The magnetization curve of the spin-½ Heisenberg three-leg ladder

Each cell n ∈ ℤ has spins aₙ, bₙ and cₙ of length ½ (ħ = 1), and

H = H₀ − h Sᶻ_total, with H₀ = Σₙ [aₙ·aₙ₊₁ + bₙ·bₙ₊₁ + cₙ·cₙ₊₁ + 0.5 (aₙ·bₙ + bₙ·cₙ)].

Bound M, the ground state's Sᶻ per cell, for h ≥ 0.

Bounds on energies, M and h are rounded outwards (lower ones down, upper ones up). Widths come from the printed bounds.

Let e(h) be the ground-state energy per cell. At h = 2, the translates of

K = a₁·a₂ + b₁·b₂ + c₁·c₂ + 0.25 a₁·b₁ + 0.25 a₂·b₂ + 0.25 b₁·c₁ + 0.25 b₂·c₂ − aᶻ₁ − aᶻ₂ − bᶻ₁ − bᶻ₂ − cᶻ₁ − cᶻ₂

add up to H. The lowest sectors of K begin at −2.302 for total Sᶻ = 0 (20 states), −2.4443 for 1 (15), −2.375 for 2 (6) and −2 for 3 (1). The lowest is a root of 128λ⁴ + 688λ³ + 1160λ² + 633λ + 95. So e(2) ≥ −2.445.

Below, L ≤ e comes in the same way from clusters of up to ten spins, with the best added operator that cancels between translates. These are separate certificates, which are not printed, and L(2) = −2.307 improves on the bound from K. A matrix-product state with ⟨H₀⟩ ≤ ε and magnetization m (both rounded safely) gives e ≤ U = ε − hm, rounded up. Reversing all spins shows that M ≥ 0 for h > 0. A ground state at h is a trial state at h′, so (h′ − h)M ≤ U(h) − L(h′), and the best h′ on each side gives the last column. A cluster certificate proves M = 1.5 for h > 2.751.

h | ε | m | U | L | proved M
0 | −1.4805 | 0 | −1.4805 | −1.601 | within ±0.27
0.25 | −1.4716 | 0.0658 | −1.488 | −1.602 | 0 to 0.36
0.5 | −1.437 | 0.1572 | −1.5156 | −1.624 | 0 to 0.47
0.75 | −1.3745 | 0.2571 | −1.5673 | −1.677 | 0 to 0.58
1 | −1.2831 | 0.3614 | −1.6445 | −1.758 | 0.05 to 0.67
1.25 | −1.1568 | 0.4735 | −1.7486 | −1.867 | 0.16 to 0.75
1.5 | −0.9875 | 0.5964 | −1.8821 | −1.996 | 0.27 to 0.85
1.75 | −0.7616 | 0.7352 | −2.0482 | −2.141 | 0.38 to 0.97
2 | −0.4603 | 0.8956 | −2.2515 | −2.307 | 0.51 to 1.12
2.25 | −0.0728 | 1.0779 | −2.498 | −2.531 | 0.76 to 1.26
2.5 | 0.3362 | 1.2503 | −2.7895 | −2.819 | 1.03 to 1.35
2.75 | 1.00001 | 1.5 | −3.12499 | −3.12501 | 1.22 to 1.5
3 | 1 | 1.5 | −3.5 | −3.5 | 1.5

The trial magnetization rises at every step of this grid until it saturates.

At h = 1.5, the rows 0.75 and 2 give (−1.677 + 1.8821)/0.75 ≤ M ≤ (−1.8821 + 2.307)/0.5. That interval depends on the cluster (a run of sites in the order a₁, b₁, c₁, a₂, …) as follows.

best of up to three clusters of each length, by the sum of both L | L(0.75) | L(2) | M(1.5) | width, as a part of saturation | time
a₁…c₂ | −2.303 | −2.445 | 0 to 1.13 | 75% | 0.1 s
b₁…b₃ | −2.089 | −2.398 | 0 to 1.04 | 69% | 0.3 s
a₁…b₃ | −1.899 | −2.361 | 0 to 0.96 | 64% | 0.6 s
b₁…a₄ | −1.707 | −2.33 | 0.23 to 0.90 | 45% | 2 s
first table (up to 10 spins) | −1.677 | −2.307 | 0.27 to 0.85 | 39% | 15 s

The rounded table can't prove an exactly flat plateau, but it limits how wide one can be. A state of magnetization M has ⟨H₀⟩ ≥ L + hM for every row of the first table. To be a ground state it must lie at or below every trial energy, which is possible only between the fields listed here for chosen values of M.

M | ⟨H₀⟩ ≥ | lowest h | highest h
0 | −1.601 | 0 | (−1.2831 + 1.601)/0.3614 ≤ 0.88
1/2 | −1.242 | (−1.242 + 1.437)/(0.5 − 0.1572) ≥ 0.56 | (−0.4603 + 1.242)/(0.8956 − 0.5) ≤ 1.98
1 | −0.281 | (−0.281 + 0.7616)/(1 − 0.7352) ≥ 1.81 | (0.3362 + 0.281)/(1.2503 − 1) ≤ 2.47